Temple and Schur bounds for Fe₃ as a sulfide-bridged linear trimer

Sites 1, 3 are Fe³⁺ (s = 5/2); site 2 is Fe²⁺ (s = 2). H = Σ J Sᵢ·Sⱼ over 3 bonds (model values, cm⁻¹):
J = 200 on 1–3
J = 120 on 1–2
J = 100 on 2–3
Bound E(S), the lowest energy of total spin S, and find the ground state's spin.

Bounds are rounded outwards (lower ones down, upper ones up), and the terms of Schur's sum are rounded up. Errors and differences come from the printed numbers.

With S(…) summing spins, H is H₀ = 200 S₁·S₃ + 100 S(1,3)·S₂ plus V = 20 S₁·S₂. If S(1,3) has spin a, H₀ has Kambe's levels ε = 50 a(a+1) + 50 S(S+1) − 2050. Also 20 S₁·S₂ ≥ −20×2×(5/2 + 1) = −140.

By Weyl, a sector's nth level is at least its nth ε − 140; ρ is this bound for n = 2. Its first Kambe state has ⟨H⟩ = η ≥ E, where each bond of V adds J × projection factors × the dot product of the groups it joins. V's squared elements w to other states follow from 6j symbols, and only nonzero ones are listed. Temple gives E ≥ η − Σw/(ρ − η) if η < ρ. The Schur complement gives E ≥ L if L < ρ and Σ w/(ε − 140 − L) ≤ η − L.

S = 1, 3 multiplets: a = 1 at ε = −1850, 2 at −1650, 3 at −1350.
  η = −1850 + 20×(1/2)×(−3) = −1880, and ρ = −1790.
  To a = 2 at −1650: w = 20²×24/5 = 1920
  Temple: E ≥ −1880 − 1920/90 ≥ −1901.4.
  Schur: L = −1897.9 works, as 1920/107.9 ≤ 17.795 ≤ 17.9.

S = 0, 1 multiplet: a = 2 at ε = −1750.
  η = −1750 + 20×(1/2)×(−6) = −1810, which is E.

S = 2, 5 multiplets: a = 0 at ε = −1750, 1 at −1650, 2 at −1450, 3 at −1150, …
  η = −1750 + 0 = −1750, and ρ = −1790.
  To a = 1 at −1650: w = 20²×35/2 = 7000
  Temple fails, as η ≥ ρ.
  Schur: L = −1856.1 works, as 7000/66.1 ≤ 105.91 ≤ 106.1.

Diagonalization certifies −1890.220 ≤ E(1) ≤ −1890.219. Errors from that upper end, relative to η − E ≈ −1880 + 1890.219 = 10.219, with Schur and Ritz keeping the lowest Kambe states exactly:
  Weyl: ≥ −1990 (976%)
  Temple: ≥ −1901.4 (109%)
  1 state: ≥ −1897.9 (75%), ≤ −1880 (100%)
  2 states: ≥ −1890.238 (0.19%), ≤ −1890.09 (1.3%)
Second-order perturbation theory, −1880 − 1920/200 ≈ −1889.60, is too high by 6.1% of η − E.

For other spins Weyl gives E(3) ≥ −1490 from a = 1, E(4) ≥ −890 from a = 2, E(5) ≥ −90 from a = 3, and no less for the rest. So S = 1 is lowest, by between −1856.1 + 1890.219 = 34.119 and −1810 + 1890.22 = 80.22 cm⁻¹.